An exciton in a polarizable monolayer in a magnetic field

The Rytova–Keldysh attraction with screening length r₀ = 1 is v = ∫₀^∞ e^(−t) dt/√(r² + t²). In excitonic units the relative motion in the continuum plane has H = −½∇² + V, with V = −v + 0.0000125r² for equal masses and zero pseudomomentum in a field B = 0.01. Enclose E, the third level with angular momentum m = 0.

Bounds are rounded outwards (lower ones down, upper ones up), and coefficients so as to lower each tangent and raise the parabola. Gaps and percentages come from the printed numbers.

Near 0, v ≈ ln(1.123/r) + r, and far out v ≈ 1/r − 1/r³. Since V ≥ −1/r, the Coulomb level with two nodes, n = 5/2, gives E ≥ −1²/(2·2.5²) = −2/25. V is convex in 1/r, so it lies above its tangent at r = 6.7, −0.0034 − 0.9547/r. Hence E ≥ −0.0034 − 0.9547²/(2·2.5²) ≥ −0.0764. V is concave in r², so it lies below the parabola −0.0711 + 0.00006614r² that touches at r = 21. Its frequency is ω = √0.00013228, so E ≤ −0.0711 + 5ω ≤ −0.0135.

Some values, each from the unrounded v:
r | r·v | V | tangent | parabola
0.4 | 0.538 | −1.34 | −2.39 | −0.0711
1 | 0.755 | −0.755 | −0.958 | −0.0710
3 | 0.930 | −0.310 | −0.322 | −0.0705
6 | 0.977 | −0.162 | −0.163 | −0.0687
9 | 0.989 | −0.109 | −0.109 | −0.0657
10 | 0.991 | −0.0978 | −0.0989 | −0.0645
20 | 0.998 | −0.0449 | −0.0511 | −0.0446
30 | 0.999 | −0.0220 | −0.0352 | −0.0116
60 | 1.00 | 0.0283 | −0.0193 | 0.167

Temple's E ≥ ⟨H⟩ − variance/(ρ − ⟨H⟩) needs a floor ρ under all but three levels of m = 0. The tangent at r = 12, with n = 7/2, gives 0.00436 − 1.025²/(2·3.5²) ≥ −0.03853. That is used as ρ.

Lehmann's and Ritz's bounds from (1 + αr)exp(−αr), with a geometric sequence of α chosen afresh in each row. The moments (uncertified) are Ritz's, and the variance is that of the mixture with the highest Temple bound. Gaps are relative to the last ⟨v⟩.
functions | first α | ratio | ⟨r⟩ | ⟨v⟩ | variance | lower | upper | gap/⟨v⟩ | seconds, given the α
3 | 0.24 | 1.5 | 14.4 | 0.0903 | 3.8e-4 | −0.078 | −0.054 | 0.22 | 0.08
4 | 0.2 | 1.5 | 12.7 | 0.113 | 3.2e-4 | −0.075 | −0.055 | 0.18 | 0.05
5 | 0.2 | 2 | 13.8 | 0.103 | 9.6e-5 | −0.0610 | −0.0550 | 0.054 | 0.05
7 | 0.3 | 1.5 | 12.1 | 0.115 | 5.9e-5 | −0.0592 | −0.0558 | 0.031 | 0.07
10 | 0.2 | 1.5 | 12.5 | 0.112 | 1.6e-5 | −0.05682 | −0.05600 | 0.0074 | 0.1
14 | 0.08 | 1.5 | 12.5 | 0.111 | 2.4e-6 | −0.05621 | −0.05607 | 0.0013 | 0.1
19 | 0.05 | 1.5 | 12.5 | 0.111 | 1.5e-7 | −0.0560807 | −0.0560721 | 7.7e-5 | 0.2

So −0.0560807 ≤ E ≤ −0.0560721. Half of the variance comes from r < 1.6 with three functions, and from r < 0.058 with 19. Relative to ⟨v⟩, the earlier lower bounds fall short of the best upper one by 22% (Coulomb) and 18% (tangent).

Varying r₀:
r₀ | tangent | parabola | lower | upper
0.35 | −0.0791 | −0.0136 | −0.06521 | −0.06510
0.7 | −0.0779 | −0.0136 | −0.05969 | −0.05948
1 | −0.0764 | −0.0135 | −0.05609 | −0.05607
1.4 | −0.0742 | −0.0135 | −0.05258 | −0.05246
2.8 | −0.0664 | −0.0129 | −0.04395 | −0.04392